LiHe⁴⁺ at a bond length of 2, lowest δ state: from a local energy fitted at a few configurations to a proof

An electron moves around two fixed nuclei on the z axis: A, of charge 3, at z = −1, and B, of charge 2, at z = 1. Its distances are a from A and b from B. E is the lowest level with angular momentum 2 about the z axis. In atomic units, without the constant Coulomb energy between A and B,
  H = −∇²/2 + V, with V = −3/a − 2/b.
A large variational calculation gives E ≈ −1.166903 (computed), and the continuum for this symmetry starts at 0. The task is to prove a lower bound without a basis set.

The configurations are |a − b| ≤ 2 ≤ a + b. Let c = (a² + b² − 4)/(2ab), the cosine of the angle between the directions to A and B. The lowest state is unique and has no nodes beyond those that its symmetry forces, so it is χ times a function of a and b, where χ = (x + iy)². As ∇²χ = 0, ∇²(χf) = χΔf, where Δf = ∇²f + 2∇χ·∇f/χ. Then
  |∇a|² = 1, |∇b|² = 1, ∇a·∇b = c, Δa = 6/a, Δb = 6/b.

The local energy of φ = χ exp(−S) is
  W = Hφ/φ = V + ΔS/2 − |∇S|²/2.
For any state ψ of this form, integration by parts gives ⟨ψ|H − W|ψ⟩ = ∫|∇ψ − ψ∇φ/φ|²/2 ≥ 0, so E ≥ inf W (Barta's inequality). Here S must be finite inside the region. It may have cusps, but no kink across a surface, which would add a delta function to W. It is easy to choose the coefficients that maximize the lowest W on a sample of configurations, but that proves nothing, since the optimum tends to push W down wherever it is not sampled. So minimize W numerically to find a counterexample, a simple configuration where W is lower, add it to the sample, and optimize again. The coefficients are rounded one at a time, optimizing the rest again. Rounding can lower W a little. The final bound is a round number just below inf W, and its gap to E comes from the printed numbers. Where W can diverge, the constraint is that its leading coefficient is not negative. Limits are for ε → 0⁺.

Take S = αa + βb + γ(a − b)² + δ ln(a + b), for which
  W = 3(α − 1)/a + 6γ(a − b)/a + (3β − 2)/b − 6γ(a − b)/b + 2γ − 2γc + 3δ/(a(a + b)) + 3δ/(b(a + b)) − δ/(a + b)² − δc/(a + b)² − (α + 2γ(a − b) + δ/(a + b))²/2 − (β − 2γ(a − b) + δ/(a + b))²/2 − c(α + 2γ(a − b) + δ/(a + b))(β − 2γ(a − b) + δ/(a + b)).
The last two terms of S were picked by scanning about 30 simple ones, with constants sized from the variational wave function. That scan already optimized S over all configurations, and proved E ≥ −1.172 with
  S = 0.93a + 0.571b − 0.042(a − b)² − 0.144 ln(a + b).
Here the coefficients are found again from a sample, and the known optimum's gap to E sets how finely to round, and when to stop.

Begin with a sample of typical configurations, drawn at random from the variational wave function and moved to the nearest points of a coarse grid:
  a = 3, b = 3 (in the midplane): W = −α²/2 − 7αβ/9 − 8αδ/27 − β²/2 − 8βδ/27 − 4δ²/81 + α + β + 4γ/9 + 23δ/81 − 5/3
  a = 5, b = 5 (in the midplane): W = −0.5α² − 0.92αβ − 0.192αδ − 0.5β² − 0.192βδ − 0.0192δ² + 0.6α + 0.6β + 0.16γ + 0.1008δ − 1
  a = 1.2, b = 2.8 (on the side of A): W = −α²/2 − 11αβ/14 + 24αγ/35 − 25αδ/56 − β²/2 − 24βγ/35 − 25βδ/56 − 384γ²/175 − 25δ²/224 + 5α/2 + 15β/14 − 29γ/7 + 25δ/32 − 45/14
  a = 4.5, b = 5.5 (on the side of A): W = −α²/2 − 31αβ/33 + 4αγ/33 − 32αδ/165 − β²/2 − 4βγ/33 − 32βδ/165 − 8γ²/33 − 16δ²/825 + 2α/3 + 6β/11 − 4γ/33 + 28δ/275 − 34/33
  a = 1.5, b = 2.5 (on the side of A): W = −α²/2 − 3αβ/5 + 4αγ/5 − 2αδ/5 − β²/2 − 4βγ/5 − 2βδ/5 − 8γ²/5 − δ²/10 + 2α + 6β/5 − 4γ/5 + 7δ/10 − 14/5

Round 1. The best coefficients for the sample are about δ = −1.3, γ = 0.058, β = 0.214 and α = 1.4563, and the lowest W in it is then −1.1055. That is above the computed E, so W must be lower somewhere else.
A counterexample is a = 2, b = ε (at B), where
  εW → 3β − 12γ + 3δ/2 − 2.
With these coefficients that is −4.0, so W → −∞. Add it to the sample.

Round 2. The best coefficients for the sample are about δ = −0.68, γ = −0.11, β = 0.567 and α = 1.0327, and the lowest W in it is then −1.1590. That is above the computed E, so W must be lower somewhere else.
A counterexample is a = 1, b = 1 (between A and B, in the midplane), where
  W = −α²/2 + αβ − β²/2 + 3α + 3β + 4γ + 3δ − 5.
With these coefficients that is −2.79. Add it to the sample.

Round 3. The best coefficients for the sample are about δ = −0.064, γ = −0.0477, β = 0.508 and α = 0.926, and the lowest W in it is then −1.1687.
A counterexample is a = 2.1, b = 0.1 (on the axis, on the side of B), where
  W ≈ −21.4286 + 1.42857α + 30β − 114.286γ + 13.8725δ − (0.707107α + 0.707107β + 0.642824δ)².
With these coefficients that is −1.2486. Add it to the sample.

Round 4. The best coefficients for the sample are about δ = −0.079, γ = −0.047, β = 0.521 and α = 0.925, and the lowest W in it is then −1.1688.
A counterexample is a = 2, b = 1 (on the side of B), where
  W = −α²/2 − αβ/4 − 3αγ/2 − 5αδ/12 − β²/2 + 3βγ/2 − 5βδ/12 − 3γ² − 5δ²/36 + 3α/2 + 3β − 3γ/2 + 49δ/36 − 7/2.
With these coefficients that is −1.2020. Add it to the sample.

Round 5. The best coefficients for the sample are about δ = −0.12, γ = −0.0434, β = 0.5531 and α = 0.926, and the lowest W in it is then −1.1691.
A counterexample is a = 3, b = 1 (on the axis, on the side of B), where
  W ≈ −3 + α + 3β − 8γ + 0.875δ − (0.7071α + 0.7071β + 0.3536δ)².
With these coefficients that is −1.1794. Add it to the sample.

Round 6. The best coefficients for the sample are about δ = −0.13, γ = −0.0432, β = 0.562 and α = 0.9252, and the lowest W in it is then −1.1695.
A counterexample is a = 1.9, b = 2.3 (on the side of A), where
  W ≈ −2.44851 + 1.57895α + 1.30435β + 0.659039γ + 0.598027δ − (0.707107α + 0.396433β − 0.248539γ + 0.262748δ)² − (0.585526β + 0.468421γ + 0.139411δ)².
With these coefficients that is −1.1740. Add it to the sample.

Round 7. The best coefficients for the sample are about δ = −0.15, γ = −0.0414, β = 0.5762 and α = 0.9262, and the lowest W in it is then −1.1697.
A counterexample is a = 0.5, b = 1.5 (between A and B, on the side of A), where
  W = −α²/2 + αβ + 4αγ − β²/2 − 4βγ − 8γ² + 6α + 2β − 4γ + 4δ − 22/3.
With these coefficients that is −1.1911. Add it to the sample.

Round 8. The best coefficients for the sample are about δ = −0.141, γ = −0.041, β = 0.5734 and α = 0.9253, and the lowest W in it is then −1.1698.
A counterexample is a = 3.6, b = 1.6 (on the axis, on the side of B), where
  W ≈ −2.0833 + 0.83333α + 1.875β − 4.1667γ + 0.44687δ − (0.70711α + 0.70711β + 0.27196δ)².
With these coefficients that is −1.1725. Add it to the sample.

Round 9. The best coefficients for the sample are about δ = −0.142, γ = −0.0415, β = 0.574 and α = 0.9252, and the lowest W in it is then −1.1700.
A counterexample is a = 0.6, b = 1.4 (between A and B, on the side of A), where
  W ≈ −6.4286 + 5α + 2.1429β − 0.57143γ + 3.5714δ − (0.70711α − 0.70711β − 2.2627γ)².
With these coefficients that is −1.1731. Add it to the sample.

Round 10. The best coefficients for the sample are about δ = −0.14, γ = −0.0414, β = 0.575 and α = 0.9241, and the lowest W in it is then −1.1701.
A counterexample is a = 2.2, b = 3 (on the side of A), where
  W = −α²/2 − 41αβ/55 + 112αγ/275 − 48αδ/143 − β²/2 − 112βγ/275 − 48βδ/143 − 896γ²/1375 − 120δ²/1859 + 15α/11 + β − 4γ/55 + 725δ/1859 − 67/33.
With these coefficients that is −1.1730. Add it to the sample.

Round 11. The best coefficients for the sample are about δ = −0.142, γ = −0.043, β = 0.5664 and α = 0.9316, and the lowest W in it is then −1.1710.
A counterexample is a = 0.8, b = 1.2 (between A and B, on the side of A), where
  W ≈ −5.41667 + 3.75α + 2.5β + 3γ + 3.125δ − (0.707107α − 0.707107β − 1.13137γ)².
With these coefficients that is −1.1741. Add it to the sample.

Round 12. The best coefficients for the sample are about δ = −0.141, γ = −0.043, β = 0.5664 and α = 0.9316, and the lowest W in it is then −1.1711.
A counterexample is a = 2.3, b = 2.7 (on the side of A), where
  W = −α²/2 − 143αβ/207 + 256αγ/1035 − 70αδ/207 − β²/2 − 256βγ/1035 − 70βδ/207 − 1024γ²/5175 − 14δ²/207 + 30α/23 + 10β/9 + 32γ/69 + 86δ/207 − 1270/621.
With these coefficients that is −1.1722. Add it to the sample.

Round 13. The best coefficients for the sample are about δ = −0.149, γ = −0.0422, β = 0.573 and α = 0.9328, and the lowest W in it is then −1.1715.
A counterexample is a = 2.6, b = 3.2 (on the side of A), where
  W ≈ −1.7788 + 1.1538α + 0.9375β + 0.17788γ + 0.30763δ − (0.70711α + 0.55243β − 0.18562γ + 0.21716δ)² − (0.44139β + 0.52967γ + 0.076102δ)².
With these coefficients that is −1.1723. Add it to the sample.

Round 14. The best coefficients for the sample are about δ = −0.144, γ = −0.042, β = 0.571 and α = 0.9293, and the lowest W in it is then −1.1717.
A counterexample is a = 0.7, b = 1.3 (between A and B, on the side of A), where
  W ≈ −5.82418 + 4.28571α + 2.30769β + 1.62637γ + 3.2967δ − (0.707107α − 0.707107β − 1.69706γ)².
With these coefficients that is −1.1722. Add it to the sample.

Round 15. The best coefficients for the sample are about δ = −0.144, γ = −0.042, β = 0.571 and α = 0.9295, and the lowest W in it is then −1.1717.
No configuration is much lower now. With S = 0.9295a + 0.571b − 0.042(a − b)² − 0.144 ln(a + b), the inequality W ≥ −1.172, with its denominators cleared, was verified rigorously for all configurations by Bernstein subdivision. That proves E ≥ −1.172, which leaves a gap of 0.0051 to the computed E. This bound is the same as the one that the scan had already proved. Without rounding, the lowest W in the sample could reach −1.1716 (computed). So no coefficients can give more than about that, and the rest of the gap needs more terms.